Ising sawtooth chain, with J₁, J₂, J₃, J₄ and h

Each cell of an infinite sawtooth chain has spins a and b, each ±1. A prime marks a spin of the previous cell, and a double prime one of the cell before that. The energy is the sum over cells of w = J₁aa′ + J₂(ab + ab′) + J₃aa′b′ + J₄(ba′ + ab″) − h(a + b). Bound the least energy per cell, E₀, over all sequences, for (J₁, J₂, J₃, J₄, h) = (6, 6, −2, −2, 1), (1, −3, 2, 3, 5) and (1, 3, −2, 1, 8).

Write a cell (a, b) as U = ++, X = +−, Y = −+ or D = −−. A sequence is a walk v → v′ on 16 states, the last two cells, and w(x) is the cost of appending x. For any function u, u(v′) − u(v) telescopes, so E₀ ≥ min [w + u(v′) − u(v)] over all steps. Any cycle's mean cost is an upper bound, and the best u reaches the minimum mean cycle.

For (6, 6, −2, −2, 1), no step is cheaper than appending X to UD, so E₀ ≥ −6 − 12 − 2 − 4 = −24. Let fₖ(v) = min [w + fₖ₋₁(v′)], with f₀ = 0, be the least cost of k steps from v.

v | w(U) | w(X) | w(Y) | w(D) | f₁ | f₂ | f₃ | f₄
UU | 10 | 4 | −16 | 2 | −16 | −24 | −34 | −46
UX | 2 | −4 | −8 | 10 | −8 | −18 | −30 | −42
UY | 6 | −8 | −4 | 6 | −8 | −18 | −30 | −38
UD | −10 | −24 | 12 | 22 | −24 | −36 | −44 | −58
XU | 14 | 8 | −20 | −2 | −20 | −28 | −38 | −50
XX | 6 | 0 | −12 | 6 | −12 | −20 | −34 | −46
XY | 10 | −4 | −8 | 2 | −8 | −22 | −34 | −42
XD | −6 | −20 | 8 | 18 | −20 | −32 | −40 | −54
YU | 10 | 4 | −16 | 2 | −16 | −24 | −34 | −46
YX | 2 | −4 | −8 | 10 | −8 | −18 | −30 | −42
YY | 6 | −8 | −4 | 6 | −8 | −18 | −30 | −38
YD | −10 | −24 | 12 | 22 | −24 | −36 | −44 | −58
DU | 14 | 8 | −20 | −2 | −20 | −28 | −38 | −50
DX | 6 | 0 | −12 | 6 | −12 | −20 | −34 | −46
DY | 10 | −4 | −8 | 2 | −8 | −22 | −34 | −42
DD | −6 | −20 | 8 | 18 | −20 | −32 | −40 | −54

Cutting the walk into free pieces of k steps gives E₀ ≥ min fₖ/k = −24, −18, −44/3, −29/2. Karp's algorithm finds the cycle (XYD), which gives E₀ ≤ −34/3, leaving gaps of 43%, 23%, 11%, 11%. Gaps are relative to the full range of the energy per cell, from the minimum to the maximum mean cycle, 88/3. Take u = min [fₖ + (34/3)k] over k = 0 to 4. Then no excess Δ = w + u(v′) − u(v) + 34/3 is negative:

v | u | Δ(U) | Δ(X) | Δ(Y) | Δ(D)
UU | −14/3 | 64/3 | 20 | 0 | 14/3
UX | 0 | 14/3 | 20/3 | 10/3 | 12
UY | 0 | 38/3 | 10/3 | 22/3 | 4
UD | −40/3 | 6 | 0 | 110/3 | 112/3
XU | −26/3 | 88/3 | 28 | 0 | 14/3
XX | −2/3 | 28/3 | 34/3 | 0 | 26/3
XY | 0 | 50/3 | 22/3 | 10/3 | 0
XD | −28/3 | 6 | 0 | 86/3 | 88/3
YU | −14/3 | 64/3 | 20 | 0 | 14/3
YX | 0 | 14/3 | 20/3 | 10/3 | 12
YY | 0 | 38/3 | 10/3 | 22/3 | 4
YD | −40/3 | 6 | 0 | 110/3 | 112/3
DU | −26/3 | 88/3 | 28 | 0 | 14/3
DX | −2/3 | 28/3 | 34/3 | 0 | 26/3
DY | 0 | 50/3 | 22/3 | 10/3 | 0
DD | −28/3 | 6 | 0 | 86/3 | 88/3

Δ vanishes along YD → DX → XY → YD, which repeats (XYD), so E₀ = (3J₃ + 6J₄ + 2h − J₁ − 2J₂)/3 = −34/3. No other cycle ties. A cheapest fault, …(XYD) XYYD (XYD)…, pays 10/3 on XY → YY and 4 on YY → YD, or 22/3 in all. Now vary h ≥ 0 alone. As E₀ is concave, certificates at the crossings and limits (not shown) prove the whole table.

a ground state | E₀ | range
(XYD) | (2h − 36)/3 | 0 ≤ h ≤ 3
(UYX) | (−24 − 2h)/3 | 3 ≤ h ≤ 12
(UY) | −4 − h | 12 ≤ h ≤ 16
(U) | 12 − 2h | h ≥ 16

For (1, −3, 2, 3, 5), no step is cheaper than appending U to XY, so E₀ ≥ −1 − 6 − 2 − 6 − 10 = −25.

v | w(U) | w(X) | w(Y) | w(D) | f₁ | f₂ | f₃ | f₄
UU | −7 | 3 | 3 | 1 | −7 | −16 | −31 | −38
UX | −5 | 5 | 1 | −1 | −5 | −24 | −31 | −40
UY | −19 | 3 | 3 | 13 | −19 | −26 | −35 | −50
UD | −9 | 13 | −7 | 3 | −9 | −32 | −39 | −48
XU | −13 | −3 | 9 | 7 | −13 | −20 | −29 | −44
XX | −11 | −1 | 7 | 5 | −11 | −24 | −31 | −40
XY | −25 | −3 | 9 | 19 | −25 | −32 | −41 | −56
XD | −15 | 7 | −1 | 9 | −15 | −28 | −35 | −44
YU | −7 | 3 | 3 | 1 | −7 | −16 | −31 | −38
YX | −5 | 5 | 1 | −1 | −5 | −24 | −31 | −40
YY | −19 | 3 | 3 | 13 | −19 | −26 | −35 | −50
YD | −9 | 13 | −7 | 3 | −9 | −32 | −39 | −48
DU | −13 | −3 | 9 | 7 | −13 | −20 | −29 | −44
DX | −11 | −1 | 7 | 5 | −11 | −24 | −31 | −40
DY | −25 | −3 | 9 | 19 | −25 | −32 | −41 | −56
DD | −15 | 7 | −1 | 9 | −15 | −28 | −35 | −44

So E₀ ≥ min fₖ/k = −25, −16, −41/3, −14. Karp's algorithm finds the cycle (UDY), which gives E₀ ≤ −31/3, leaving gaps of 63%, 24%, 14%, 16%. Gaps are relative to the full range, 70/3. Take u = min [fₖ + (31/3)k] over k = 0 to 4. Then no excess Δ = w + u(v′) − u(v) + 31/3 is negative:

v | u | Δ(U) | Δ(X) | Δ(Y) | Δ(D)
UU | 0 | 10/3 | 10 | 14/3 | 0
UX | −10/3 | 6 | 46/3 | 0 | 16/3
UY | −26/3 | 0 | 56/3 | 40/3 | 62/3
UD | −34/3 | 10 | 94/3 | 0 | 52/3
XU | −8/3 | 0 | 20/3 | 40/3 | 26/3
XX | −10/3 | 0 | 28/3 | 6 | 34/3
XY | −44/3 | 0 | 56/3 | 76/3 | 98/3
XD | −22/3 | 0 | 64/3 | 2 | 58/3
YU | 0 | 10/3 | 10 | 14/3 | 0
YX | −10/3 | 6 | 46/3 | 0 | 16/3
YY | −26/3 | 0 | 56/3 | 40/3 | 62/3
YD | −34/3 | 10 | 94/3 | 0 | 52/3
DU | −8/3 | 0 | 20/3 | 40/3 | 26/3
DX | −10/3 | 0 | 28/3 | 6 | 34/3
DY | −44/3 | 0 | 56/3 | 76/3 | 98/3
DD | −22/3 | 0 | 64/3 | 2 | 58/3

Δ vanishes along DY → YU → UD → DY, which repeats (UDY), so E₀ = (2J₂ − J₁ − 3J₃ − 6J₄)/3 = −31/3. No other cycle ties. A cheapest fault, …(UDY) UUDY (UDY)…, pays 10/3 on YU → UU. Now vary J₂ alone.

a ground state | E₀ | range
(U) | 2J₂ − 1 | J₂ ≤ −11/2
(UDY) | (2J₂ − 25)/3 | −11/2 ≤ J₂ ≤ 1/2
(X) | −7 − 2J₂ | J₂ ≥ 1/2

For (1, 3, −2, 1, 8), no step is cheaper than appending U to XD, so E₀ ≥ −1 − 2 − 2 − 16 = −21.

v | w(U) | w(X) | w(Y) | w(D) | f₁ | f₂ | f₃ | f₄
UU | −9 | −1 | −5 | 15 | −9 | −18 | −27 | −36
UX | −11 | −3 | −3 | 17 | −11 | −22 | −31 | −40
UY | −9 | 3 | −9 | 15 | −9 | −18 | −27 | −36
UD | −19 | −7 | 1 | 25 | −19 | −30 | −39 | −48
XU | −11 | −3 | −3 | 17 | −11 | −20 | −29 | −38
XX | −13 | −5 | −1 | 19 | −13 | −24 | −33 | −42
XY | −11 | 1 | −7 | 17 | −11 | −20 | −29 | −38
XD | −21 | −9 | 3 | 27 | −21 | −32 | −41 | −50
YU | −9 | −1 | −5 | 15 | −9 | −18 | −27 | −36
YX | −11 | −3 | −3 | 17 | −11 | −22 | −31 | −40
YY | −9 | 3 | −9 | 15 | −9 | −18 | −27 | −36
YD | −19 | −7 | 1 | 25 | −19 | −30 | −39 | −48
DU | −11 | −3 | −3 | 17 | −11 | −20 | −29 | −38
DX | −13 | −5 | −1 | 19 | −13 | −24 | −33 | −42
DY | −11 | 1 | −7 | 17 | −11 | −20 | −29 | −38
DD | −21 | −9 | 3 | 27 | −21 | −32 | −41 | −50

So E₀ ≥ min fₖ/k = −21, −16, −41/3, −25/2. Karp's algorithm finds the cycle (U), which gives E₀ ≤ −9, leaving gaps of 33%, 19%, 13%, 9.7%. Gaps are relative to the full range, 36. Take u = min [fₖ + 9k] over k = 0 to 4. Then no excess Δ = w + u(v′) − u(v) + 9 is negative:

v | u | Δ(U) | Δ(X) | Δ(Y) | Δ(D)
UU | 0 | 0 | 4 | 4 | 12
UX | −4 | 0 | 4 | 8 | 16
UY | 0 | 0 | 8 | 0 | 12
UD | −12 | 0 | 8 | 20 | 32
XU | −2 | 0 | 4 | 8 | 16
XX | −6 | 0 | 4 | 12 | 20
XY | −2 | 0 | 8 | 4 | 16
XD | −14 | 0 | 8 | 24 | 36
YU | 0 | 0 | 4 | 4 | 12
YX | −4 | 0 | 4 | 8 | 16
YY | 0 | 0 | 8 | 0 | 12
YD | −12 | 0 | 8 | 20 | 32
DU | −2 | 0 | 4 | 8 | 16
DX | −6 | 0 | 4 | 12 | 20
DY | −2 | 0 | 8 | 4 | 16
DD | −14 | 0 | 8 | 24 | 36

Δ vanishes along UU → UU, which repeats (U), so E₀ = J₁ + 2J₂ + J₃ + 2J₄ − 2h = −9. The only other such cycle, (Y), shares no state with it, so there is no residual entropy. Now vary h ≥ 0 alone.

a ground state | E₀ | range
(Y) | −9 | 0 ≤ h ≤ 8
(U) | 7 − 2h | h ≥ 8